Ternary alloy on the triangular lattice: how to share the energy among clusters

The infinite triangular lattice consists of the integer points (x, y), with metric R² = x² + xy + y². Each site holds an atom X, Y or Z. An X or Y has the energy −μ, and a pair of them has V, labelled by its symmetry class and species. Z has no energy.

class | R² | example | pairs per site
1 | 1 | (0,0) to (1,0) | 3
2 | 3 | (0,0) to (1,1) | 3

Bound the ground-state energy per site, E₀, for (V₁_XX, V₁_YY, V₁_XY, V₂_XX, V₂_YY, V₂_XY, μ_X, μ_Y) = (12, 3, −6, 7, 2, 5, 6, 7), (8, 4, 5, 1, 2, −2, 17, 14) and (−4, 3, −3, 2, 1, 1, 1, 6).

With θ and P the fractions of sites and of ordered pairs that hold those species, the energy per site is E = 3V₁_XX P₁_XX + 3V₁_YY P₁_YY + 6V₁_XY P₁_XY + 3V₂_XX P₂_XX + 3V₂_YY P₂_YY + 6V₂_XY P₂_XY − μ_X θ_X − μ_Y θ_Y. If a cluster's energy ε averages to E over its symmetry images, then E₀ ≥ min ε. Equal shares divide each coefficient by the number of such terms in the cluster. Optimized shares, from a linear program, move weight between terms that are congruent under the lattice's symmetries. Consistent marginals also allow differences of congruent products that are not in H, which average to zero too. Every bound is checked exactly on all states. The clusters need not be nested, and a site's letter also stands for its value.

sites | cluster | terms in θ_X, θ_Y, P₁_XX, P₁_YY, P₁_XY, P₂_XX, P₂_YY, P₂_XY | states up to symmetry
4 | a (1,−1), b (−1,0), c (0,0), d (0,1) | 4, 4, 3, 3, 6, 3, 3, 6 | 30
6 | a (1,0), b (2,0), c (0,1), d (2,1), e (0,2), f (1,2) | 6, 6, 6, 6, 12, 6, 6, 12 | 92
7 | a (1,0), b (2,0), c (0,1), d (1,1), e (2,1), f (0,2), g (1,2) | 7, 7, 12, 12, 24, 6, 6, 12 | 276

The 4-site cluster can be checked by hand. The table below lists its states up to symmetry, with their sums of the terms in θ_X, θ_Y, P₁_XX, P₁_YY, P₁_XY, P₂_XX, P₂_YY, P₂_XY, and their energies.
For (12, 3, −6, 7, 2, 5, 6, 7), equal shares for (θ_X, θ_Y, P₁_XX, P₁_YY, P₁_XY, P₂_XX, P₂_YY, P₂_XY) are (−3/2, −7/4, 12, 3, −6, 7, 2, 5), which gives ε₁ ≥ −75/4. Adding −(47/12)(aʸ + bʸ + dʸ) + (47/4)cʸ + (13/2)(aʸcˣ + bʸcˣ + cˣdʸ) − (13/2)(aˣcʸ + bˣcʸ + cʸdˣ) (aˣ is 1 if a holds X, and otherwise 0), which averages to 0, gives ε₁′ ≥ −11.
For (8, 4, 5, 1, 2, −2, 17, 14), equal shares are (−17/4, −7/2, 8, 4, 5, 1, 2, −2), which gives ε₂ ≥ −15. Adding (7/4)(aˣ + bˣ + dˣ) − (21/4)cˣ + 2(aʸ + bʸ + dʸ) − 6cʸ, which averages to 0, gives ε₂′ ≥ −19/2.
For (−4, 3, −3, 2, 1, 1, 1, 6), equal shares are (−1/4, −3/2, −4, 3, −3, 2, 1, 1), which gives ε₃ ≥ −43/4. Adding (21/20)(aʸcˣ + bʸcˣ + cˣdʸ) − (21/20)(aˣcʸ + bˣcʸ + cʸdˣ), which averages to 0, gives ε₃′ ≥ −42/5.

abcd | sums of its terms | 4ε₁ | 6ε₁′ | 4ε₂ | 2ε₂′ | 4ε₃ | 20ε₃′
ZZZZ | 0, 0, 0, 0, 0, 0, 0, 0 | 0 | 0 | 0 | 0 | 0 | 0
ZZZX | 1, 0, 0, 0, 0, 0, 0, 0 | −6 | −9 | −17 | −5 | −1 | −5
ZZZY | 0, 1, 0, 0, 0, 0, 0, 0 | −7 | −34 | −14 | −3 | −6 | −30
ZZXZ | 1, 0, 0, 0, 0, 0, 0, 0 | −6 | −9 | −17 | −19 | −1 | −5
ZZXX | 2, 0, 1, 0, 0, 0, 0, 0 | 36 | 54 | −2 | −8 | −18 | −90
ZZXY | 1, 1, 0, 0, 1, 0, 0, 0 | −37 | −40 | −11 | −12 | −19 | −74
ZZYZ | 0, 1, 0, 0, 0, 0, 0, 0 | −7 | 60 | −14 | −19 | −6 | −30
ZZYX | 1, 1, 0, 0, 1, 0, 0, 0 | −37 | −24 | −11 | −14 | −19 | −116
ZZYY | 0, 2, 0, 1, 0, 0, 0, 0 | −2 | 44 | −12 | −14 | 0 | 0
ZXZX | 2, 0, 0, 0, 0, 1, 0, 0 | 16 | 24 | −30 | −8 | 6 | 30
ZXZY | 1, 1, 0, 0, 0, 0, 0, 1 | 7 | −13 | −39 | −12 | −3 | −15
ZXXX | 3, 0, 2, 0, 0, 1, 0, 0 | 106 | 159 | 17 | 5 | −27 | −135
ZXXY | 2, 1, 1, 0, 1, 0, 0, 1 | 25 | 53 | −4 | −5 | −32 | −139
ZXYX | 2, 1, 0, 0, 2, 1, 0, 0 | −39 | −66 | −4 | −7 | −24 | −162
ZXYY | 1, 2, 0, 1, 1, 0, 0, 1 | −12 | −10 | −17 | −13 | −9 | −66
ZYZY | 0, 2, 0, 0, 0, 0, 1, 0 | −6 | −56 | −20 | −2 | −8 | −40
ZYXY | 1, 2, 0, 0, 2, 0, 1, 0 | −60 | −59 | 3 | −1 | −33 | −123
ZYYY | 0, 3, 0, 2, 0, 0, 1, 0 | 11 | 40 | −2 | −5 | 10 | 50
XXZX | 3, 0, 0, 0, 0, 3, 0, 0 | 66 | 99 | −39 | −9 | 21 | 105
XXZY | 2, 1, 0, 0, 0, 1, 0, 2 | 49 | 50 | −60 | −19 | 8 | 40
XXXX | 4, 0, 3, 0, 0, 3, 0, 0 | 204 | 306 | 40 | 20 | −28 | −140
XXXY | 3, 1, 2, 0, 1, 1, 0, 2 | 115 | 188 | 7 | 4 | −37 | −164
XXYX | 3, 1, 0, 0, 3, 3, 0, 0 | −13 | −66 | 7 | 2 | −21 | −168
XXYY | 2, 2, 0, 1, 2, 1, 0, 2 | 6 | −22 | −18 | −10 | −10 | −92
XYZY | 1, 2, 0, 0, 0, 0, 1, 2 | 28 | −5 | −53 | −15 | −1 | −5
XYXY | 2, 2, 1, 0, 2, 0, 1, 2 | 22 | 64 | 2 | 2 | −42 | −168
XYYY | 1, 3, 0, 2, 1, 0, 1, 2 | 21 | 16 | −15 | −8 | 5 | 4
YYZY | 0, 3, 0, 0, 0, 0, 3, 0 | 3 | −66 | −18 | 3 | −6 | −30
YYXY | 1, 3, 0, 0, 3, 0, 3, 0 | −75 | −66 | 25 | 14 | −43 | −152
YYYY | 0, 4, 0, 3, 0, 0, 3, 0 | 32 | 48 | 16 | 8 | 24 | 120

For (12, 3, −6, 7, 2, 5, 6, 7), take species X where x − y ≡ 0 mod 5; species Y for 1, 4; otherwise species Z (5-site cell). Its moments (θ_X, θ_Y, P₁_XX, P₁_YY, P₁_XY, P₂_XX, P₂_YY, P₂_XY) are (1/5, 2/5, 0, 1/15, 2/15, 1/15, 4/15, 0), so E₀ ≤ −26/5. The table gives a lowest state of each cluster under equal shares, and its lower bounds. Gaps, in brackets, are relative to the ordering energy (a uniformly random configuration’s energy minus this one’s), 3 + 26/5 = 41/5. An entry “same” repeats the bound to its left.

sites | lowest state | equal | optimized | marginals
4 | YYXY | −75/4 (165%) | −11 (71%) | same
6 | ZYYXXY | −11 (71%) | same | same
7 | ZYYXYYZ | −103/14 (26%) | −11/2 (3.7%) | −69/13 (1.3%)

So −69/13 ≤ E₀ ≤ −26/5. On 4 sites equal shares pick YYXY, which, averaged over the cluster's symmetries, gives ⟨aˣcʸ⟩ = 0 but ⟨aʸcˣ⟩ = 1, although these are congruent. On 7 sites optimized shares still allow ZZZZYYX (4/13), ZZXYXZZ (5/26), ZZXYYYX (2/13), ZZYXYZY (1/13), ZYYZZXY (2/13) and ZYYXYYZ (3/26), which give ⟨aʸbˣdʸ⟩ = 1/26 but ⟨aʸbʸdˣ⟩ = 2/39.

For (8, 4, 5, 1, 2, −2, 17, 14), take species Y where x − y ≡ 0, 2 mod 6; species X for 3, 5; otherwise species Z (6-site cell). Its moments are (1/3, 1/3, 1/18, 1/18, 1/9, 1/9, 1/9, 2/9), so E₀ ≤ −20/3. Gaps, in brackets, are relative to the ordering energy, −10/3 + 20/3 = 10/3.

sites | lowest state | equal | optimized | marginals
4 | XXZY | −15 (250%) | −19/2 (85%) | same
6 | ZXXZZY | −19/2 (85%) | same | same
7 | ZXXZZZY | −117/14 (51%) | −255/38 (1.3%) | −20/3

So E₀ = −20/3. On 4 sites equal shares pick XXZY, which gives ⟨cˣ⟩ = 0 but ⟨aˣ⟩ = 2/3.

For (−4, 3, −3, 2, 1, 1, 1, 6), take species Y at (0,0); otherwise species X, with periods (2,0), (0,2) (4-site 2×2 cell). Its moments are (3/4, 1/4, 1/2, 0, 1/4, 1/2, 0, 1/4), so E₀ ≤ −33/4. Gaps, in brackets, are relative to the ordering energy, −3 + 33/4 = 21/4. Consistent marginals gain nothing over optimized shares on these clusters.

sites | lowest state | equal | optimized
4 | YYXY | −43/4 (48%) | −42/5 (2.9%)
6 | XXYYXX | −26/3 (7.9%) | same
7 | XXYXYXX | −125/14 (13%) | −33/4

So E₀ = −33/4.

The linear programs for the two largest clusters took 0.04 s on 6 sites and 0.1 s on 7 sites.